A ±J spin glass on the square lattice, repeating every 20 sites

The infinite square lattice consists of the integer points (x, y), with metric R² = x² + y². Spins σ = ±1 have H = −Σ J σσ′, with bonds on the pairs at R² = 1. The couplings have periods (5,0) and (0,4). Counting x from 0 along each row, the rows y = 0 to 3 of a cell are abcde, fghij, klmno, pqrst. Two letters name a bond, which may cross into the next cell. Unless listed, J = 1.

Sample 1: J = −1 on cd, ko, ns, rs.
Sample 2: J = −1 on et, ko, mn, qr.
Sample 3: J = −1 on ae, ch, di, hm, in, jo, rs.
Sample 4: J = −1 on ab, fk, jo.

Bound each sample's ground-state energy per cell, E₀, over all configurations of the infinite lattice.

Per cell, E = −S + 2W, where S is the sum of the strengths |J|, and W is that sum over the broken (positive) terms. A loop with a negative product of J is frustrated: it must break a bond. If such loops are weighted so that those through each term add to at most its strength, their total weight is at most W. Those tried here repeat no letter, and loops must close in the infinite lattice.

Sample 1 has S = 40. Its shortest candidates have 4 terms (cdih, fjok, kotp, nots), and the best weights give W ≥ 3. Breaking cd, fj, ot in every cell would pay for these, but gives aejokf no break. Allowing up to 6, 8 terms (16, 74 candidates) gives 10/3, 4.
The certificate puts weight 1 on fjok, nots, bcdejihg, chmnidsr. So E₀ ≥ −40 + 2·4 = −32.
Setting σ = +1 on the whole cell breaks cd, ko, ns, rs, so W = 4 and E₀ = −32. The shortest loops proved 75% of W. A ground state can break terms with spare strength only at zero density, and here these are ab, ae, af, ap, bq, et, fg, gl, kl, kp, lm, lq, mr, pq, pt, qr.

Sample 2 has S = 40. Its shortest candidates have 4 terms (aetp, bcrq, dets, fjok, hinm, kotp, lmrq, mnsr), and the best weights give W ≥ 4.
The certificate puts weight 1 on bcrq, dets, fjok, mnsr. So E₀ ≥ −40 + 2·4 = −32.
Setting σ = +1 on the whole cell breaks et, ko, mn, qr, so W = 4 and E₀ = −32. Strength is spare on ab, ae, af, ap, bg, cd, ch, di, ej, fg, gh, gl, hi, hm, ij, in, kl, kp, lm, lq, no, ot, pq, pt.

Sample 3 has S = 40. Its shortest candidates have 4 terms (aejf, aetp, bchg, cdsr, deji, fjok, ghml, mnsr), and the best weights give W ≥ 5.
The certificate puts weight 1 on aetp, deji, fjok, ghml, mnsr. So E₀ ≥ −40 + 2·5 = −30.
Setting σ = −1 only on h, i, j breaks ae, ej, fj, gh, rs, so W = 5 and E₀ = −30. Strength is spare on ab, af, bc, bg, bq, cd, ch, cr, ds, fg, hi, in, kl, kp, lq, no, ot, pq, qr, st.

Sample 4 has S = 40. Its shortest candidates have 4 terms (abgf, abqp, fglk, ijon), and the best weights give W ≥ 3.
The certificate puts weight 1 on abqp, fglk, ijon. So E₀ ≥ −40 + 2·3 = −34.
Setting σ = +1 on the whole cell breaks ab, fk, jo, so W = 3 and E₀ = −34.

All this took 0.3 s, with the cell's loops already listed.